A spin-4 Bose gas with collision energies 4, 0, 6, 6, 9: bounds for all particle numbers

N bosons of spin f = 4 share one spatial mode, so each has 9 states. With n_F the number of pairs of total spin F = 0, 2, 4, 6, 8,
H = 4 n₀ + 6 n₄ + 6 n₆ + 9 n₈.
Bound the ground-state energy E_N for every N, and the energy per pair e = lim 2E_N/N².

Bounds are rounded outwards (lower ones down, upper ones up), and the certificate's constant and x_F terms down. Gaps and percentages come from the printed numbers.

The energy per pair is linear in the fractions x_F of pairs with each F, and any condensate bounds it from above. In one Zeeman state the x_F are squared Clebsch–Gordan coefficients, and the energies are about 9 for |4⟩, 7.6 for |3⟩, 7.292 for |2⟩, 5.876 for |1⟩ and 6.054 for |0⟩. The lowest has x = (0, 50/231, 180/1001, 7/33, 56/143). Among all superpositions of two Zeeman states, the following have the two lowest interior minima. The state √p |3⟩ + √(1 − p) |−1⟩ has (38/5) p² + (5882/1001) (1 − p)² + (1344/143) p(1 − p), which is at most 5.537 at p = 0.289. The state √p |4⟩ + √(1 − p) |−4⟩ has at most 9 p² + 9 (1 − p)² + 4.3242 p(1 − p), which is at most 5.582 at p = 1/2. Varying all 9 amplitudes gives e ≤ 5.474, with x ≈ (0.018, 0.236, 0.092, 0.345, 0.309).

For k = 1, …, 8, the rank-k multipole's square, N + 2 Σ R_k(F) n_F with the 6j symbol R_k(F) = 9{4 4 F; 4 4 k}, isn't negative. So G_k = Σ R_k(F) x_F ≥ −1/(N − 1), which tends to 0. Minimizing over the x_F under such conditions bounds e from below. Start from e ≥ 0 at x₂ = 1, and each time impose the violated one that gains most. Bounds come from the unrounded minima.
1. G₁ = (−20 x₀ − 17 x₂ − 10 x₄ + x₆ + 16 x₈)/20 is −0.85 there. Imposing G₁ ≥ 0 gives e ≥ 4.636, at x₂ = 16/33 and x₈ = 17/33. In its place, G₃ (which was −0.22) would give 1.883, G₆ (which was −0.51) would give 1.357 and G₄ (which was −0.15) would give 0.519.
2. G₆ = (2860 x₀ − 1469 x₂ + 1030 x₄ + 601 x₆ + 16 x₈)/2860 is −16/65 there. Imposing G₆ ≥ 0 gives e ≥ 5.245, at x₂ = 160/693, x₆ = 176/315 and x₈ = 81/385. In its place, G₄ (which was −0.022) would give 4.700.
3. G₃ = (−770 x₀ − 167 x₂ + 365 x₄ − 119 x₆ + 196 x₈)/770 is −0.0829 there. Imposing G₃ ≥ 0 gives e ≥ 5.442, at x₂ ≈ 0.231, x₄ ≈ 0.089, x₆ ≈ 0.404 and x₈ ≈ 0.276. In its place, G₂ (which was −0.047) would give 5.256.
All 8 now hold. As Σ x_F = 1,
4 x₀ + 6 x₄ + 6 x₆ + 9 x₈ ≥ 5.442 + 3.669 G₁ + 3.524 G₆ + 2.369 G₃ + 1.072 x₀,
so for every N, 5.442 N(N − 1) − 9.562 N ≤ 2E_N ≤ 5.474 N(N − 1). This certificate is rounded.

Unrounded, the best condensate has G₁ ≈ 0, G₂ ≈ 0.12, G₃ ≈ 0, G₄ ≈ 0.12, G₅ ≈ 0.21, G₆ ≈ 0.0036, G₇ ≈ 0.097, G₈ ≈ 0.15. With its energy rounded up to 5.474, the excess of 0.032 over 5.442 comes from the certificate's terms (multiplier times value in the unrounded state), led by 1.072·0.0177 for x₀ (59%) and 3.524·0.00361 for G₆ (40%). The other 1% is rounding.

Any q of the bosons have at least the q-particle ground energy, so that energy per pair also bounds e. It can be taken for the plain H, or after subtracting the best multiples of the G_k.
q | levels | e ≥, plain | e ≥, with G_k | gap | time
2 | 5 | 0.000 | 5.442 | 3.4% | <1 ms
3 | 13 | 3.272 | 5.442 | 3.4% | 0.1 s
4 | 33 | 3.272 | 5.442 | 3.4% | 0.1 s
6 | 151 | 4.261 | 5.442 | 3.4% | 0.2 s
8 | 526 | 4.561 | 5.442 | 3.4% | 0.6 s
Gaps are shares of 289/45 − 5.474, the gain over the mean pair energy. So 5.442 ≤ e ≤ 5.474. With the energy capped at that upper bound, the linear program proves that the optimal condensate has x₀ ≤ 0.030 and a spin per boson, √(20 G₁), of at most 0.42.

At finite N, the bounds on E_N are:
N | ≥ (same certificate) | ≥ (linear program at this N) | ≤ (diagonalization) | ≤ (condensate)
6 | 52.9 | 57.2 | 64.0 | 82.2
8 | 114.1 | 118.2 | 127.8 | 153.3
9 | 152.8 | 156.6 | 171.9 | 197.1
12 | 301.8 | 303.3 | 324.2 | 361.3
16 | 576.5 | 576.5 | 608.7 | 656.9